Bazley's bounds for two particles on a 3-sphere, with dipolar repulsion

Two spin-½ fermions on the surface of a 3-sphere in ℝ⁴ have H = −½(∇₁² + ∇₂²) + V, with V = 10/r³ along the chord r, for unit radius. E is the lowest level of symmetry ³P°, whose states are functions of r times z₁ − z₂.

Bounds are rounded outwards (lower ones down, upper ones up). Gaps come from the printed numbers.

Write the state as f(r) times the free state with orbital momenta 0 and 1. On f, H = 3/2 + K + V, and means ⟨…⟩ have the weight r⁴(4 − r²)^(1/2) on [0, 2]. Here Krᵏ = ¼k(k + 6) rᵏ − k(k + 3) rᵏ⁻², so Kr² = −10 + 4r² and Kr⁴ = −28r² + 10r⁴. ⟨Krᵏ⟩ = 0 and ⟨r⟩ = μ = (512/105)/π ≈ 1.552140 give ⟨r⁻³⟩ = (35/128)μ, ⟨r⁻¹⟩ = (7/16)μ, ⟨r²⟩ = 5/2, ⟨r³⟩ = (8/3)μ, ⟨r⁴⟩ = 7, ⟨r⁵⟩ = (256/33)μ, ⟨r⁶⟩ = 21, ⟨r⁷⟩ = (10240/429)μ, ⟨r⁸⟩ = 66, ⟨r⁹⟩ = (32768/429)μ and ⟨r¹¹⟩ = (1835008/7293)μ.

K has eigenfunctions f₀ = 1, f₁ = 1 − (2/5)r² and f₂ = 1 − r² + (3/14)r⁴, at 0, 4 and 10, and ⟨f₁²⟩ = ⟨1 − (4/5)r² + (4/25)r⁴⟩ = 1 − 2 + 28/25 = 3/25 and ⟨f₂²⟩ = ⟨1 − 2r² + (10/7)r⁴ − (3/7)r⁶ + (9/196)r⁸⟩ = 1 − 5 + 10 − 9 + 297/98 = 3/98. If P projects on the first n, Schwarz's inequality gives Bazley's V ≥ P(PV⁻¹P)⁻¹P. K plus this smaller operator is an n × n matrix with all other levels untouched, so its levels are lower bounds. V⁻¹ = r³/10 needs
⟨f₀|r³|f₀⟩ = ⟨r³⟩ = (8/3)μ
⟨f₀|r³|f₁⟩ = ⟨r³ − (2/5)r⁵⟩ = (8/3)μ − (512/165)μ = −(24/55)μ
⟨f₁|r³|f₁⟩ = ⟨r³ − (4/5)r⁵ + (4/25)r⁷⟩ = (8/3)μ − (1024/165)μ + (8192/2145)μ = (40/143)μ
⟨f₀|r³|f₂⟩ = ⟨r³ − r⁵ + (3/14)r⁷⟩ = (8/3)μ − (256/33)μ + (5120/1001)μ = (24/1001)μ
⟨f₁|r³|f₂⟩ = ⟨r³ − (7/5)r⁵ + (43/70)r⁷ − (3/35)r⁹⟩ = (8/3)μ − (1792/165)μ + (44032/3003)μ − (32768/5005)μ = −(56/715)μ
⟨f₂|r³|f₂⟩ = ⟨r³ − 2r⁵ + (10/7)r⁷ − (3/7)r⁹ + (9/196)r¹¹⟩ = (8/3)μ − (512/33)μ + (102400/3003)μ − (32768/1001)μ + (196608/17017)μ = (168/2431)μ.
Normalized, V⁻¹ ≈ [[0.4139, −0.1955, 0.02127], [−0.1955, 0.3618, −0.2006], [0.02127, −0.2006, 0.3504]], which is inverted before rounding.
n = 1 gives the level 10/((8/3)μ) ≈ 2.416 < 4, so E − 3/2 ≥ 2.416.
For n = 2, inverting and adding K gives [[3.244, 1.753], [1.753, 7.711]], with lowest eigenvalue 5.4775 − √(2.2335² + 1.753²) ≈ 2.638 < 10, so E − 3/2 ≥ 2.638.
For n = 3, inverting and adding K gives [[3.6164, 2.6845, 1.3171], [2.6845, 10.0415, 3.2953], [1.3171, 3.2953, 14.6602]], with lowest eigenvalue 2.641 < 18, so E − 3/2 ≥ 2.641.

From above, ⟨1/r³ − (2/5)/r⟩ = (35/128)μ − (7/40)μ = (63/640)μ and ⟨1/r³ − (4/5)/r + (4/25)r⟩ = (35/128)μ − (7/20)μ + (4/25)μ = (267/3200)μ give the Ritz matrix [[4.244, 4.411], [4.411, 14.792]], with lowest eigenvalue 9.518 − √(5.274² + 4.411²) ≈ 2.643. Here are the bounds on E − 3/2, with gaps relative to V's shift of this level, about 2.64.
n | lower | upper | gap
1 | 2.416 | 4.245 | 69%
2 | 2.6383 | 2.6430 | 0.18%
4 | 2.64120 | 2.64186 | 0.025%
8 | 2.641370 | 2.641394 | 0.00091%
16 | 2.6413827746 | 2.6413827843 | 3.7×10⁻⁷%
Inner projections and Rayleigh–Ritz on 12 powers of r, odd ones included (60 ms), give 2.6413827777 ≤ E − 3/2 ≤ 2.6413827815. Altogether 4.1413827777 ≤ E ≤ 4.1413827815.